Weighted clusters for the transverse-field Ising ferromagnet on a bond-depleted square lattice, J = (−1, −1, −1), h = 1.5

Spins 1/2 with Pauli matrices X, Y, Z sit on an infinite square lattice with 1/3 of its bonds removed. Its 2D cell has three sites (A, B1, B2), and A(1,0) is A shifted by (1,0) cells. Each cell's four bonds form three symmetry classes:
class 1, J₁ = −1: A–A(1,0) (making chains)
class 2, J₂ = −1: B1–B2(0,1) (making dimers)
class 3, J₃ = −1: A–B1, A–B2 (making three-site paths)
H = Σ J ZᵢZⱼ − h Σ Xᵢ counts each bond once, with h = 1.5. Bound the ground-state energy per site, e.

Bounds are rounded outwards (lower ones down, upper ones up). Gaps and percentages come from the printed numbers.

Let z₁, z₂, z₃ be the means of ⟨ZZ⟩ over each class and x(A), x(B) those of ⟨X⟩ over each letter's sites. Then e = −(1/3)z₁ − (1/3)z₂ − (2/3)z₃ − 0.5 x(A) − x(B). A site's X term anticommutes with its half of its bonds, of norm 2 at an A site and 1 at a B site. Their squares add, so e ≥ −(1/3)√(1.5² + 2²) − (2/3)√(1.5² + 1²) ≥ −2.0352.

Any state bounds e from above. These repeat a unit along the given cell vectors, perhaps with commuting or disjoint gates on top, so that interval arithmetic can evaluate them on the infinite lattice.
optimized unit | repeated by | e ≤
three unentangled spins | (1,0) (0,1) | −1.7874
three spins with 4 commuting gates exp(−iθSᶻSᶻ), one a bond, in local axes | (1,0) (0,1) | −1.8067
one 12-site cluster | (2,0) (0,2) | −1.8049
one 12-site cluster joined by two 4-site and one 2-site gate | (2,1) (2,−1) | −1.8083

For Anderson's cluster bound, spread one cell's total couplings, −1 for z₁, −1 for z₂, −2 for z₃, −1.5 for x(A) and −3 for x(B), over the matching terms in a cluster, to make an operator W. Averaged over its symmetry copies, ⟨W⟩ = 3e in the ground state, so e ≥ λ/3 for its lowest eigenvalue λ. The weights can be tuned, and other terms added with weights that cancel over equivalent places, since neither changes that average. These are five of 35 clusters tried with tuned weights, each the best trade-off of bound and simplicity in its size range, except II, picked as a weaker contrast:
I, A with its four neighbours and two further sites: A, A(1,0), A(−1,0), B1, B2, B1(0,−1), B2(0,1)
II, an octagon: A, B1, B2(0,1), A(0,1), A(1,1), B2(1,1), B1(1,0), A(1,0)
III, A with its four neighbours and four further sites: A, A(1,0), A(−1,0), B1, B2, B1(0,−1), B2(0,1), A(0,1), A(0,−1)
IV, A with its four neighbours and six further sites: A, A(1,0), A(−1,0), B1, B2, A(2,0), A(−2,0), B1(0,−1), B2(0,1), A(0,1), A(0,−1)
V, A with its four neighbours and eight further sites: A, A(1,0), A(−1,0), B1, B2, B1(0,−1), B2(0,1), A(0,1), A(0,−1), B1(1,0), B1(−1,0), B2(1,0), B2(−1,0)

The table has certified lower bounds on e, with the number of free weights in brackets. The gap is from a row's best bound to the best trial state's energy, relative to that energy's magnitude, 1.8083.
cluster | sites | bonds by class | equal weights | tuned weights | added pair terms | added three-site terms | gap | seconds
I | 7 | 2+2+2 | −1.9289 | −1.8293 (2) | none free | none free | 1.2% | 0.4
II | 8 | 2+2+4 | −1.8405 | none free | none free | none free | 1.8% | <0.1
III | 9 | 2+2+4 | −1.8751 | −1.8203 (4) | −1.8202 (9) | −1.8202 (23) | 0.66% | 0.8
IV | 11 | 4+2+4 | −1.8594 | −1.8174 (6) | −1.8137 (16) | −1.8136 (44) | 0.29% | 5
V | 13 | 2+2+8 | −1.9081 | −1.8164 (6) | −1.8135 (22) | not run | 0.29% | 15
On V, tuned weights close 92% of the gap from −1.9081 and added pair terms 2.9%. The 7 sites of I beat the 8 of II by 0.0112.

Number the sites of III from 1 to 9. Each row's terms share its weight evenly.
for | terms | equal weight | mean in a ground state of that W | tuned weight
z₁ | 1–2, 1–3 | −1 | 0.777 | −1
z₂ | 4–7, 5–6 | −1 | 0.453 | −1
z₃ | 1–4, 1–5 | −1 | 0.597 | −1.69
z₃ | 6–9, 7–8 | −1 | 0.510 | −0.31
x(A) | 1 | −0.3 | 0.352 | −1.05
x(A) | 2, 3 | −0.6 | 0.612 | −0.39
x(A) | 8, 9 | −0.6 | 0.823 | −0.06
x(B) | 4, 5 | −1.5 | 0.756 | −2.12
x(B) | 6, 7 | −1.5 | 0.792 | −0.88
Equal weights let x(A) be 0.352 on site 1 but 0.823 on the equivalent site 8. Tuning gives these two terms the weights −1.1 and −0.030, and both means become 0.541 in a mixture of the tuned W's lowest states. With these rounded weights, interval Cholesky factorization proves W ≥ −5.4608, so e ≥ −1.8203.

The best lower bound is the table's entry for V with added pair terms, whose certificate isn't printed. So −1.8135 ≤ e ≤ −1.8083, which is 0.0209 to 0.0261 below the unentangled state's −1.7874. Quantum Monte Carlo on 900 sites at temperature 1/10 gives an uncertified −1.8090 ± 0.0004.
uncertified mean | optimum of cluster V | best trial state | difference × coefficient in e
z₁ | 0.7424 | 0.7728 | −0.0101
z₂ | 0.5359 | 0.5537 | −0.0059
z₃ | 0.6006 | 0.6263 | −0.0171
x(A) | 0.5082 | 0.4697 | 0.0193
x(B) | 0.7328 | 0.7138 | 0.0190
The last column adds up to 0.0052, which is cluster V's gap.

Retuning cluster IV, without added terms, at other values of h gives these bounds, beside some of its uncertified means:
h | e ≥ | x(A) | x(B)
0 | −1.3334 | 0.00 | 0.00
0.5 | −1.3857 | 0.13 | 0.25
1 | −1.5450 | 0.28 | 0.50
2 | −2.2039 | 0.79 | 0.89
2.5 | −2.6519 | 0.89 | 0.94
3.5 | −3.6027 | 0.95 | 0.98
Used as a trial state at another h, the original ground state has energy e + (−(1/3)x(A) − (2/3)x(B))(h − 1.5), which can't be below that row's bound. Since e ≤ −1.8083, h = 2 gives (1/3)x(A) + (2/3)x(B) ≤ (−2.2039 + 1.8083)/(−0.5) ≤ 0.792 and h = 1 gives (1/3)x(A) + (2/3)x(B) ≥ (−1.5450 + 1.8083)/0.5 ≥ 0.526.